Classical Heisenberg spins on the fcc lattice, with J₁, J₃, J₄, J₅ and J₆

The infinite fcc lattice consists of the integer points (x, y, z) with x + y + z even, with metric R² = x² + y² + z². Each site has a classical unit vector S in three dimensions, and H = Σ J Sᵢ·Sⱼ, counting each pair once, with couplings labelled by symmetry class.

class | R² | example | pairs per site
1 | 2 | (0,0,0) to (1,1,0) | 6
3 | 6 | (0,0,0) to (2,1,1) | 12
4 | 8 | (0,0,0) to (2,2,0) | 6
5 | 10 | (0,0,0) to (3,1,0) | 12
6 | 12 | (0,0,0) to (2,2,2) | 4

Bound the ground-state energy per site, E₀, for (J₁, J₃, J₄, J₅, J₆) = (4, 1, 1, 1, 1), (−20, 4, 6, 1, 2), (20, −7, 4, −2, −3) and (−6, −4, 4, −7, 4).

Decimal bounds are rounded outwards (lower ones down, upper ones up). Gaps come from the printed bounds.

The Luttinger–Tisza method relaxes |S| = 1 on every site to ⟨|S|²⟩ = 1 on average. The energy is then a quadratic form in Fourier modes, so E₀ ≥ min λ(k), where λ is Λ = ½ Σ J e^(ik·r), summed over the separations r. Here k·r = ux + vy + wz.
Λ = 2J₁(cos u cos v + cos u cos w + cos v cos w) + 4J₃(cos 2u cos v cos w + cos u cos 2v cos w + cos u cos v cos 2w) + 2J₄(cos 2u cos 2v + cos 2u cos 2w + cos 2v cos 2w) + 2J₅(cos 3u cos v + cos 3u cos w + cos u cos 3v + cos u cos 3w + cos 3v cos w + cos v cos 3w) + 4J₆ cos 2u cos 2v cos 2w

Symmetric points of the zone give:
k₁ = (0°, 0°, 0°): 6J₁ + 12J₃ + 6J₄ + 12J₅ + 4J₆
k₂ = (180°, 0°, 0°): 6J₄ + 4J₆ − 2J₁ − 4J₃ − 4J₅
k₃ = (180°, 90°, 0°): 4J₃ − 2J₁ − 2J₄ − 4J₅ − 4J₆
k₄ = (90°, 90°, 90°): 6J₄ − 4J₆

For (4, 1, 1, 1, 1), in terms of each class's mean C = ⟨Sᵢ·Sⱼ⟩, the energy per site is E = 24C₁ + 12C₃ + 6C₄ + 12C₅ + 4C₆ ≥ −58. A squared sum of the spins a, b, c, … of a cluster is never negative, and averaging it over the cluster's symmetry images constrains these means. Brackets give the classes of its pairs. Elaborate squares can do better than simple ones, but are listed only where they match the best bound from λ.
On the tetrahedron a (1,2,−1), b (2,0,0), c (−1,0,1), d (0,2,2) [ab, cd in class 3; ad, bc in 5; ac, bd in 6], ⟨|a + b + c + d|²⟩ = 4 + 4C₃ + 4C₅ + 4C₆, so L₁ = 1 + C₃ + C₅ + C₆ ≥ 0.
On the tetrahedron a (0,0,0), b (3,1,0), c (3,0,1), d (0,1,1) [ad, bc in 1; ab, ac, bd, cd in 5], ⟨|a + b + c + d|²⟩ = 4 + 4C₁ + 8C₅, so L₂ = 1 + C₁ + 2C₅ ≥ 0.
On a (0,0,0), b (1,1,0), c (1,0,1), d (0,1,1), e (2,2,2) [ab, ac, ad, bc, bd, cd in 1; be, ce, de in 3; ae in 6], ⟨|2a + b + c + d + e|²⟩ = 8 + 18C₁ + 6C₃ + 4C₆, so L₃ = 4 + 9C₁ + 3C₃ + 2C₆ ≥ 0.
On a (1,0,−1), b (1,−1,0), c (2,0,0), d (−1,1,0), e (0,2,0), f (−1,0,1), g (1,2,1), k (0,0,2), l (1,1,2) [ab, ac, bc, de, df, eg, fk, gl, kl in 1; ad, ae, bf, bk, cg, cl, dg, dk, ef, el, fl, gk in 3; af, ag, bd, bl, ce, ck, dl, ek, fg in 4; ak, al, be, bg, cd, cf in 5], ⟨|2a + 2b + 2c + d + e + f + g + k + l|²⟩ = 18 + 36C₁ + 36C₃ + 30C₄ + 24C₅, so L₄ = 3 + 6C₁ + 6C₃ + 5C₄ + 4C₅ ≥ 0. So E + 14 = (12/35)L₁ + (24/7)L₂ + (52/35)L₃ + (6/5)L₄ + (24/35)(1 + C₆) ≥ 0.
In floating point, λ = 58, −6, −14, 2 at the symmetric points. The least found is −14, at k₃.
Coplanar spins at azimuth k·r on the site at r, with k = (180°, 90°, 0°), all at polar angle 90° (as whenever none is given), have C = (−1/3, 1/3, −1/3, −1/3, −1) and E = −14. So E₀ = −14. Relative to the size of the upper bound, the gaps were 314% (bonds) and 0 (squares). The lower bound used only ⟨|S|²⟩ = 1, so it holds for every mode. The uniform mode has eigenvalue 58, so at magnetization M, E ≥ −14 + 72M², and a field h ≥ 144, which adds −hM, saturates the spins.

For (−20, 4, 6, 1, 2), E = −120C₁ + 48C₃ + 36C₄ + 12C₅ + 8C₆ ≥ −224.
On the centred triangle a (0,1,−1), b (−1,−1,0), c (0,0,0), d (1,0,1) [ac, bc, cd in 1; ab, ad, bd in 3], L₅ = ⟨|a + b − 2c + d|²⟩ = 7 − 12C₁ + 6C₃ ≥ 0.
On the regular tetrahedron a (0,0,0), b (2,2,0), c (2,0,2), d (0,2,2) [all pairs in class 4], ⟨|a + b + c + d|²⟩ = 4 + 12C₄, so L₆ = 1 + 3C₄ ≥ 0.
On a (2,0,0), b (1,1,0), c (0,2,0), d (0,0,2) [ab, bc in 1; bd in 3; ac, ad, cd in 4], ⟨|a − b + c + d|²⟩ = 4 − 4C₁ − 2C₃ + 6C₄, so L₇ = 2 − 2C₁ − C₃ + 3C₄ ≥ 0.
On a (2,0,0), b (0,2,0), c (−1,0,1), d (0,1,1), e (1,1,2) [bd, cd, de in 1; ad, ae, bc, be, ce in 3; ab in 4; ac in 5], L₈ = ⟨|a + b + c − d + e|²⟩ = 5 − 6C₁ + 6C₃ + 2C₄ + 2C₅ ≥ 0.
On the tetrahedron a (1,2,−1), b (0,0,0), c (1,1,0), d (3,0,1) [ac, bc in 1; ab, cd in 3; bd in 5; ad in 6], ⟨|a + b − c + d|²⟩ = 4 − 4C₁ + 2C₅ + 2C₆, so L₉ = 2 − 2C₁ + C₅ + C₆ ≥ 0. So E + 179/2 = (41/6)L₅ + (17/3)L₆ + 5L₇ + 2L₈ + 8L₉ ≥ 0.
Here λ = −16, 64, 32, 28 at the symmetric points. A numerical search suggests the line k = (q, 0, 0). Along it, with t = cos q, λ = 16t³ + 96t² − 56t − 72, which is least at t = 0.2730. The least found is −79.8077, at k = (74.2°, 0°, 0°). A grid of N steps along each reciprocal period misses at most B(2π/N)²/8, where B sums bounds on Λ's second derivatives in those phases. With B = 774, the grids N = 8, 64, 8192 (refined only where needed, in interval arithmetic) have the least λ = −74.3259, −79.7751, −79.8077, and so prove E₀ ≥ −134.1, −80.71, −79.8078, in 0.5 s.
Coplanar spins with k = (74.2°, 0°, 0°) have C = (0.5148535, −0.1023888, −0.2344846, 0.1787277, −0.8517269) and E ≤ −79.8076. So −79.8078 ≤ E₀ ≤ −79.8076. The gaps were 181% (bonds), 12% (squares) and 0.00025% (Luttinger–Tisza, all from the grid and rounding).

For (20, −7, 4, −2, −3), E = 120C₁ − 84C₃ + 24C₄ − 24C₅ − 12C₆ ≥ −264.
On a (−2,0,0), b (0,0,0), c (1,1,0), d (0,−1,1), e (1,0,1), f (0,1,1) [bc, bd, be, bf, ce, cf, de, ef in 1; ab, df in a further class 2, with R² = 4; ad, af, cd in 3; ac, ae in 5], ⟨|b + c + d + e + f − a|²⟩ = 6 + 16C₁ − 2C₃ − 4C₅, so L₁₀ = 3 + 8C₁ − C₃ − 2C₅ ≥ 0.
On a (0,0,0), b (2,2,0), c (0,1,1), d (1,2,1), e (2,0,2), f (1,1,2) [ac, bd, cd, cf, df, ef in 1; ad, af, bc, bf, ce, de in 3; ab, ae, be in 4], ⟨|c + d + f − a − b − e|²⟩ = 6 − 12C₃ + 6C₄, so L₁₁ = 1 − 2C₃ + C₄ ≥ 0.
On the tetrahedron a (0,−2,0), b (−2,0,0), c (1,1,0), d (0,0,2) [cd in 3; ab, ad, bd in 4; ac, bc in 5], ⟨|a + b − c + d|²⟩ = 4 − 2C₃ + 6C₄ − 4C₅, so L₁₂ = 2 − C₃ + 3C₄ − 2C₅ ≥ 0.
On the tetrahedron a (0,0,0), b (3,1,0), c (1,3,0), d (1,0,1) [ad in 1; bd in 3; bc in 4; ab, ac, cd in 5], ⟨|a − b − c + d|²⟩ = 4 + 2C₁ − 2C₃ + 2C₄ − 6C₅, so L₁₃ = 2 + C₁ − C₃ + C₄ − 3C₅ ≥ 0.
On the sites of L₃, L₁₄ = ⟨|a + b + c + d − e|²⟩ = 5 + 12C₁ − 6C₃ − 2C₆ ≥ 0. So E + 1710/23 = (126/23)L₁₀ + (438/23)L₁₁ + (6/23)L₁₂ + (96/23)L₁₃ + 6L₁₄ ≥ 0.
Here λ = 24, 8, −56, 36 at the symmetric points. A numerical search suggests the line k = (q, q, 0). Along it, with t = cos q, λ = −48t⁴ − 144t³ + 84t² + 152t − 20, which is least at t = −0.4645. The least found is −60.2829, at k = (117.7°, 117.7°, 0°). With B = 990, the grids N = 8, 64, 8192 have the least λ = −56.0833, −60.2723, −60.2829, and so prove E₀ ≥ −132.5, −61.5, −60.2830, in 1 s.
Coplanar spins with k = (180°, 62.3°, −62.3°) have C = (−0.2378687, 0.2479978, −0.2710803, 0.0221466, 0.3224465) and E ≤ −60.2828. So −60.2830 ≤ E₀ ≤ −60.2828. The gaps were 338% (bonds), 23% (squares) and 0.00033% (Luttinger–Tisza, all from the grid and rounding).

For (−6, −4, 4, −7, 4), E = −36C₁ − 48C₃ + 24C₄ − 84C₅ + 16C₆ ≥ −208.
On (0,0,0), (3,1,0), (1,−1,2) [ac in 3; ab in 5; bc in 6], ⟨|2a − b − c|²⟩ = 6 − 4C₃ − 4C₅ + 2C₆, so L₁₅ = 3 − 2C₃ − 2C₅ + C₆ ≥ 0.
On (1,−1,0), (0,0,0), (3,1,0) [ab in 1; ac in 4; bc in 5], ⟨|2b − a − c|²⟩ = 6 − 4C₁ + 2C₄ − 4C₅, so L₁₆ = 3 − 2C₁ + C₄ − 2C₅ ≥ 0. So E + 128 = 8L₁₁ + 16L₁₅ + 16L₁₆ + 4(1 − C₁) + 20(1 − C₅) ≥ 0.
Here λ = −128, 96, 0, 8 at the symmetric points. The least found is −128, at k₁.
Collinear spins with k = (0°, 0°, 0°) have C = (1, 1, 1, 1, 1) and E = −128. So E₀ = −128. The gaps were 63% (bonds) and 0 (squares).